CH₃ torsion in ethyl formate: the A–E splitting

The CH₃ group of ethyl formate (SMILES CCOC=O), with the dihedrals O–C–O–C near 0° and C–C–O–C near 180°, turns about its C–C bond. In cm⁻¹, on 2π-periodic functions,

H = −5.88 d²/dφ² + V, V = 1181(1 − cos 3φ)/2 + 3(1 − cos 6φ)/2.

V was fitted to MP2/def2-TZVP energies along a relaxed scan, and F = 5.88 comes from the reduced moment of inertia; the rounded numbers define H.

H mixes the waves exp(imφ) only within a class of m modulo 3. Let E_A and E_E be the lowest levels for m ≡ 0 and m ≡ 1, and bound δ = E_E − E_A. All claims are about this model, not about experiment.

Bounds, including derived ones, are rounded outwards (lower ones down, upper ones up). Widths, ratios and the difference of two Ritz values come from the printed numbers.

With c = cos 3φ, V = 593.5 − 590.5c − 3c² ≥ 0. The positive function exp(bc) has local energy Hψ/ψ = V + 52.92(bc − b²(1 − c²)). At b = 2.24 that is 327.9686 − 471.9592c + 262.5314c², least at c = 0.899, so by Barta's inequality both levels are at least 115.85.

In plane waves the diagonal is 5.88m² + 592, and m is coupled to m ± 3 by −295.25 and to m ± 6 by −0.75. For E_E keep the 5 waves m = −5, −2, 1, 4, 7, whose diagonal entries are 739, 615.52, 597.88, 686.08, 880.12. The lowest eigenvector of this block is about (0.273, 0.557, 0.632, 0.432, 0.172), and gives E_E ≤ 135.4.

Since V ≥ 0 and E_E ≤ 135.4, on the omitted waves H − E_E is at least the diagonal matrix 5.88m² − 135.4, which is 240.92 at m = −8, 452.6 at m = 10, 576.08 at m = −11 and 858.32 at m = 13, and larger beyond. Eliminating them (a Schur complement) therefore takes at most Σₘ H_am H_mb/(5.88m² − 135.4) from the block, as a matrix in a and b. The corners lose 295.25²/240.92 + 0.75²/576.08 = 361.83 at m = −5 and 295.25²/452.6 + 0.75²/858.32 = 192.60 at m = 7; the off-diagonal entries beside them lose 0.919 and 0.489, and the diagonal loses 0.00233 at m = −2 and 0.00124 at m = 4. With 71.4 subtracted from its diagonal, the lowered block has the positive pivots 305.8, 257.2, 185.9, 143.1, 0.0095. So E_E ≥ 71.4.

Keeping more waves of least |m| in each class gives (fewer than 3 do not bound δ, and are left out):

waves | E_A | E_E | δ | width/final δ | time
3 | [−6721, 200] | ≤ 204.3 | no bound | – | 5 ms
5 | [97.1, 133.3] | [71.4, 135.4] | [−62, 39] | 6700000 | 20 ms
7 | [121.3, 123.1] | [120.7, 123.5] | [−2.4, 2.2] | 310000 | 30 ms
9 | [122.115, 122.174] | [122.09, 122.20] | [−0.09, 0.09] | 12000 | 50 ms
11 | [122.1344, 122.1357] | [122.1341, 122.1366] | [−0.0016, 0.0022] | 250 | 60 ms
13 | [122.134766, 122.134780] | [122.134777, 122.134810] | [−0.3×10⁻⁵, 4.4×10⁻⁵] | 3.1 | 90 ms
15 | [122.13476896, 122.13476908] | [122.13478401, 122.13478430] | [1.493×10⁻⁵, 1.534×10⁻⁵] | 0.027 | 100 ms
17 | [122.13476898445, 122.13476898496] | [122.1347840612, 122.1347840629] | [1.50762×10⁻⁵, 1.50785×10⁻⁵] | 0.00015 | 200 ms
19 | [122.13476898451, 122.13476898452] | [122.13478406145, 122.13478406147] | [1.507693×10⁻⁵, 1.507696×10⁻⁵] | 2.0×10⁻⁶ | 200 ms

With 3 waves the omitted floor, 147 at |m| = 5, is not above the rounded upper bound 204.3, so E_E has no Schur bound. Barta's bound misses E_A by 6.3, or 420000 times δ, and the Schur bound overtakes it with 7 waves. The two levels' brackets separate with 15 waves. The difference of two Ritz values is no bound: with 11 waves it is 0.00090. For ethyl formate the splitting is 451.99 to 452.00 kHz, 2.56×10⁻⁶ of the free rotor's value 5.88 cm⁻¹.

Changing one thing at a time:

change | waves | E_A | δ | lower end/1.507693×10⁻⁵
CD₃ (F = 3.25) | 23 | [91.482, 91.483] | [1.919×10⁻⁸, 1.920×10⁻⁸] | 0.00127
CT₃ (F = 2.38) | 27 | [78.526, 78.527] | [2.442×10⁻¹⁰, 2.443×10⁻¹⁰] | 1.62×10⁻⁵
cos 6φ term dropped | 19 | [121.59, 121.60] | [1.53960×10⁻⁵, 1.53961×10⁻⁵] | 1.02
coefficient 1181 lowered to 1000 | 17 | [112.18, 112.19] | [5.980×10⁻⁵, 5.981×10⁻⁵] | 3.97
coefficient 1181 raised to 1400 | 19 | [133.20, 133.21] | [3.216×10⁻⁶, 3.217×10⁻⁶] | 0.213

Without the term in cos 6φ H is Mathieu's operator with q = 1181/52.92 ≈ 22.3167. The deep-well formula 317.52·√(2/π)·q^(3/4)·exp(−4√q) gives 1.617×10⁻⁵, which is 1.05 times the certified 1.53960×10⁻⁵.

Gaps and ratios use the printed bounds unless stated. Intermediate decimals and uncertified values are each rounded from full precision. The final splitting is the row with 19 waves.